Where the heavier nuclei go in HeH₄⁵⁺ as a piece of the body-centred cubic lattice

Sites 1–5 are fixed at (0,1,0), (1,0,1), (2,1,0), (2,3,0) and (3,2,1), in units of 1.8/√3. Arrangement I has He on 1; II has He on 2; III has He on 3. The other sites hold protons. An electron in ℝ³ has H = −½Δ − Σ Zᵢ/rᵢ in atomic units, Zᵢ being the 5 charges and rᵢ its distances to them. How do I, II and III rank by the ground energy E, and by E + U with the nuclear repulsion U?

Bounds are rounded outwards (lower ones down, upper ones up). Differences and the percentage come from the printed bounds.

First, each one's point group, its repulsion, and the upper bound from an atomic orbital exp(−Zᵢrᵢ) on the best site:
I (C₁): U = 5/1.8 + 3/√4.32 + 3/√8.64 + 3/√11.88 is in [6.11216, 6.11217]. Site 1 feels the potential 1/1.8 + 1/2.08 + 1/2.94 + 1/3.45 ≈ 1.67, and gives E ≤ −3.66.
II (C₁): U = 6/1.8 + 2/√4.32 + 3/√8.64 + 3/√11.88 is in [6.18659, 6.18660]. Site 2 feels the potential 2/1.8 + 1/2.94 + 1/3.45 ≈ 1.74, and gives E ≤ −3.73.
III (Cs): U = 6/1.8 + 4/√4.32 + 2/√8.64 + 2/√11.88 is in [6.51850, 6.51851]. Site 3 feels the potential 2/1.8 + 2/2.08 ≈ 2.07, and gives E ≤ −4.06.

By Lieb's monotonicity theorem, E can't fall if none of the 10 distances shrinks. No matching of equal nuclei does that for any two of I, II and III.

Write E = −k²/2. Relative to −½Δ + k²/2, each k/rᵢ has the eigenvalue 1/n on the nth shell of Sturmians (hydrogen orbitals with exponent k) about its site. Raising these to 1/(N+1) past shell N can only strengthen the attraction, and dropping them only weaken it, so finite matrices enclose E (Birman–Schwinger). The table has these enclosures, and how many of the 3 pairs they order.
N | I | II | III | by E | by E+U | time
2 | [−5.57, −2.45] | [−5.57, −2.52] | [−5.58, −2.64] | 0 | 0 | 90 ms
4 | [−4.15, −3.27] | [−4.21, −3.35] | [−4.34, −3.73] | 0 | 0 | 0.1 s
6 | [−3.87, −3.56] | [−3.94, −3.64] | [−4.19, −3.99] | 2 | 0 | 0.4 s
9 | [−3.79, −3.67] | [−3.86, −3.75] | [−4.132, −4.068] | 2 | 0 | 3.3 s

N = 9 leaves open I/II in E, and I/II, I/III, II/III in E + U. The ground state is invariant under its point group, and the same shells give a floor ρ under the second invariant level. So an invariant Gaussian trial function with variance σ² has Temple's E ≥ ⟨H⟩ − σ²/(ρ − ⟨H⟩).
I: 565 functions (17 s) give E ≤ ⟨H⟩ ≤ −3.739729 and σ² ≤ 0.000125; with ρ = −2.99, E(I) ≥ −3.739729 − 0.000125/0.749729 ≥ −3.73990.
II: 565 functions (16 s) give E ≤ ⟨H⟩ ≤ −3.816796 and σ² ≤ 0.000122; with ρ = −2.97, E(II) ≥ −3.816796 − 0.000122/0.846796 ≥ −3.81695.
III: 308 functions (10 s) give E ≤ ⟨H⟩ ≤ −4.106395 and σ² ≤ 0.000148; with ρ = −2.7, E(III) ≥ −4.106395 − 0.000148/1.406395 ≥ −4.10651.

With the best bounds above, the differences in E are II − III in [0.28944, 0.28972] and I − II in [0.07689, 0.07723]. So III < II < I. The widest enclosure is 0.047% of the least difference between III and I, 0.366495. The differences in E + U are I − II in [0.00245, 0.00281] and III − I in [0.03954, 0.03986]. So II < I < III. II beats I although its nuclei repel more.